Anticommuting sets for the cluster model in a field on two tetrahedra that share an edge

Each site has a spin ½ with Pauli matrices X, Y, Z, and a string is a product of these. Enclose the lowest eigenvalue E₀ of
  (a) H = −X₁Z₂Z₃Z₄ − Z₁X₂Z₃Z₄ − 4Z₁Z₂X₃Z₄Z₅Z₆ − 4Z₁Z₂Z₃X₄Z₅Z₆ − Z₃Z₄X₅Z₆ − Z₃Z₄Z₅X₆ − 3X₁ − 3X₂ − 3X₃ − 3X₄ − 3X₅ − 3X₆
  (b) H = −3X₁Z₂Z₃Z₄ − 3Z₁X₂Z₃Z₄ − 2Z₁Z₂X₃Z₄Z₅Z₆ − 2Z₁Z₂Z₃X₄Z₅Z₆ − 3Z₃Z₄X₅Z₆ − 3Z₃Z₄Z₅X₆ − 3X₁ − 3X₂ − 3X₃ − 3X₄ − 3X₅ − 3X₆

Bounds are rounded outwards (lower ones down, upper ones up). Percentages come from the rounded numbers as printed.

(a) Giving each term its own lowest eigenvalue, E₀ ≥ −30. These terms anticommute:
  X₁Z₂Z₃Z₄ with X₂, X₃, X₄
  Z₁X₂Z₃Z₄ with X₁, X₃, X₄
  Z₁Z₂X₃Z₄Z₅Z₆ with X₁, X₂, X₄, X₅, X₆
  Z₁Z₂Z₃X₄Z₅Z₆ with X₁, X₂, X₃, X₅, X₆
  Z₃Z₄X₅Z₆ with X₃, X₄, X₆
  Z₃Z₄Z₅X₆ with X₃, X₄, X₅
A sum Σ aP of mutually anticommuting strings squares to Σ a², so it is at least −√(Σ a²). Splitting the terms into such groups,
  −3X₁ − Z₁X₂Z₃Z₄ ≥ −√(9 + 1) = −√10
  −3X₂ − X₁Z₂Z₃Z₄ ≥ −√(9 + 1) = −√10
  −3X₃ − Z₃Z₄Z₅X₆ ≥ −√(9 + 1) = −√10
  −3X₄ − Z₃Z₄X₅Z₆ ≥ −√(9 + 1) = −√10
  −3X₅ − 4Z₁Z₂X₃Z₄Z₅Z₆ ≥ −√(9 + 16) = −5
  −3X₆ − 4Z₁Z₂Z₃X₄Z₅Z₆ ≥ −√(9 + 16) = −5
and E₀ ≥ −10 − 4√10 ≥ −22.6492.

Putting a = ⟨P⟩ gives Σ⟨P⟩² ≤ 1 on any such set. These inequalities can be added with weights, even where the sets overlap. The weighted sets
  1 × {Z₁X₂Z₃Z₄, X₃}
  1 × {X₁Z₂Z₃Z₄, X₂}
  1 × {Z₃Z₄Z₅X₆, X₃}
  1 × {Z₃Z₄X₅Z₆, X₆}
  2 × {Z₁Z₂Z₃X₄Z₅Z₆, X₁}
  1 × {Z₁Z₂Z₃X₄Z₅Z₆, X₂}
  1 × {Z₁Z₂Z₃X₄Z₅Z₆, X₆}
  2 × {Z₁Z₂X₃Z₄Z₅Z₆, X₄}
  2 × {Z₁Z₂X₃Z₄Z₅Z₆, X₅}
add up to ⟨X₁Z₂Z₃Z₄⟩² + ⟨Z₁X₂Z₃Z₄⟩² + 4⟨Z₁Z₂X₃Z₄Z₅Z₆⟩² + 4⟨Z₁Z₂Z₃X₄Z₅Z₆⟩² + ⟨Z₃Z₄X₅Z₆⟩² + ⟨Z₃Z₄Z₅X₆⟩² + 2⟨X₁⟩² + 2⟨X₂⟩² + 2⟨X₃⟩² + 2⟨X₄⟩² + 2⟨X₅⟩² + 2⟨X₆⟩² ≤ 12. By Cauchy–Schwarz, with each squared coupling divided by its coefficient in that sum,
  ⟨H⟩² ≤ 12·(1 + 1 + 16/4 + 16/4 + 1 + 1 + 9/2 + 9/2 + 9/2 + 9/2 + 9/2 + 9/2) = 468,
so E₀ ≥ −6√13 ≥ −21.6334.

For an upper bound, start from the state with X₁ = X₂ = X₃ = X₄ = X₅ = X₆ = 1. With c = cos θ and s = sin θ, U = exp(iθG/2) has U†PU = cP + i·sPG if P anticommutes with G. Apply U in turn for
  G = Z₁Y₂X₃Z₄Z₅Z₆, c₁ = 24/25, s₁ = 7/25
  G = Z₁Z₂Y₃X₄Z₅Z₆, c₂ = 24/25, s₂ = 7/25
Only products of the fixed strings have nonzero means in the starting state, so ⟨X₁Z₂Z₃Z₄⟩ = ⟨Z₁X₂Z₃Z₄⟩ = ⟨Z₃Z₄X₅Z₆⟩ = ⟨Z₃Z₄Z₅X₆⟩ = 0, ⟨Z₁Z₂X₃Z₄Z₅Z₆⟩ = s₁ = 7/25, ⟨Z₁Z₂Z₃X₄Z₅Z₆⟩ = s₂ = 7/25, ⟨X₁⟩ = ⟨X₂⟩ = ⟨X₅⟩ = ⟨X₆⟩ = c₁c₂ = 576/625, ⟨X₃⟩ = c₂ = 24/25, ⟨X₄⟩ = c₁ = 24/25. This gives ⟨H⟩ = −4·(7/25) − 4·(7/25) − 3·(576/625) − 3·(576/625) − 3·(24/25) − 3·(24/25) − 3·(576/625) − 3·(576/625) = −19.0592.

Hence −21.6334 ≤ E₀ ≤ −19.0592, a gap of 14% of the trial energy's depth below the spectrum's mean (at 0). Numerically (uncertified) E₀ ≈ −19.3932, so the lower bound has 87% of the slack. In the numerical ground state the sets have Σ⟨P⟩² ≈ 0.85, 0.84, 0.85, 0.84, 0.92, 0.92, 0.92, 0.92, 0.92. Equality in the bound would need, among other things, ⟨Z₁Z₂X₃Z₄Z₅Z₆⟩ ≈ 0.55, ⟨Z₁Z₂Z₃X₄Z₅Z₆⟩ ≈ 0.55 and ⟨X₁Z₂Z₃Z₄⟩ ≈ 0.55, where that state has 0.31, 0.31 and 0.14.

(b) Term by term, E₀ ≥ −34. Grouping the terms,
  −3X₁ − 3Z₁X₂Z₃Z₄ ≥ −√(9 + 9) = −3√2
  −3X₂ − 3X₁Z₂Z₃Z₄ ≥ −√(9 + 9) = −3√2
  −3X₃ − 3Z₃Z₄Z₅X₆ ≥ −√(9 + 9) = −3√2
  −3X₄ − 3Z₃Z₄X₅Z₆ ≥ −√(9 + 9) = −3√2
  −3X₅ − 2Z₁Z₂Z₃X₄Z₅Z₆ ≥ −√(9 + 4) = −√13
  −3X₆ − 2Z₁Z₂X₃Z₄Z₅Z₆ ≥ −√(9 + 4) = −√13
and E₀ ≥ −12√2 − 2√13 ≥ −24.1817.

The weighted sets
  2 × {Z₁X₂Z₃Z₄, X₁}
  6 × {Z₁X₂Z₃Z₄, X₃}
  7 × {X₁Z₂Z₃Z₄, X₂}
  1 × {X₁Z₂Z₃Z₄, X₃}
  6 × {Z₃Z₄Z₅X₆, X₄}
  2 × {Z₃Z₄Z₅X₆, X₅}
  1 × {Z₃Z₄X₅Z₆, X₄}
  7 × {Z₃Z₄X₅Z₆, X₆}
  5 × {Z₁Z₂Z₃X₄Z₅Z₆, X₁}
  5 × {Z₁Z₂X₃Z₄Z₅Z₆, X₅}
add up to 8⟨X₁Z₂Z₃Z₄⟩² + 8⟨Z₁X₂Z₃Z₄⟩² + 5⟨Z₁Z₂X₃Z₄Z₅Z₆⟩² + 5⟨Z₁Z₂Z₃X₄Z₅Z₆⟩² + 8⟨Z₃Z₄X₅Z₆⟩² + 8⟨Z₃Z₄Z₅X₆⟩² + 7⟨X₁⟩² + 7⟨X₂⟩² + 7⟨X₃⟩² + 7⟨X₄⟩² + 7⟨X₅⟩² + 7⟨X₆⟩² ≤ 42. By Cauchy–Schwarz,
  ⟨H⟩² ≤ 42·(9/8 + 9/8 + 4/5 + 4/5 + 9/8 + 9/8 + 9/7 + 9/7 + 9/7 + 9/7 + 9/7 + 9/7) = 2901/5,
so E₀ ≥ −24.0874.

For an upper bound, start from the state with X₁ = X₂ = X₃ = X₄ = X₅ = X₆ = 1. Apply U in turn for
  G = Y₃Z₄X₅Z₆, c₁ = 24/25, s₁ = 7/25
  G = Z₃Z₄Y₅X₆, c₂ = 24/25, s₂ = 7/25
  G = Y₁X₂Z₃Z₄, c₃ = 24/25, s₃ = 7/25
  G = X₁Y₂Z₃Z₄, c₄ = 12/13, s₄ = 5/13
Then ⟨X₁Z₂Z₃Z₄⟩ = s₄ = 5/13, ⟨Z₁X₂Z₃Z₄⟩ = s₃ = 7/25, ⟨Z₁Z₂X₃Z₄Z₅Z₆⟩ = ⟨Z₁Z₂Z₃X₄Z₅Z₆⟩ = 0, ⟨Z₃Z₄X₅Z₆⟩ = s₁ = 7/25, ⟨Z₃Z₄Z₅X₆⟩ = s₂ = 7/25, ⟨X₁⟩ = c₃ = 24/25, ⟨X₂⟩ = c₄ = 12/13, ⟨X₃⟩ = ⟨X₄⟩ = c₁c₂c₃c₄ = 165888/203125, ⟨X₅⟩ = c₂ = 24/25, ⟨X₆⟩ = c₁ = 24/25. This gives ⟨H⟩ = −3·(5/13) − 3·(7/25) − 3·(7/25) − 3·(7/25) − 3·(24/25) − 3·(12/13) − 3·(165888/203125) − 3·(165888/203125) − 3·(24/25) − 3·(24/25) ≤ −19.9831.

Hence −24.0874 ≤ E₀ ≤ −19.9831, a gap of 21% of the trial energy's depth below the spectrum's mean (at 0). Numerically E₀ ≈ −20.7304, so the lower bound has 82% of the slack. In the ground state the sets have Σ⟨P⟩² ≈ 0.89, 0.70, 0.89, 0.70, 0.70, 0.89, 0.70, 0.89, 0.73, 0.73. Equality in the bound would need, among other things, ⟨Z₁Z₂X₃Z₄Z₅Z₆⟩ ≈ 0.70, ⟨Z₁Z₂Z₃X₄Z₅Z₆⟩ ≈ 0.70 and ⟨X₁Z₂Z₃Z₄⟩ ≈ 0.65, where that state has 0.28, 0.28 and 0.49.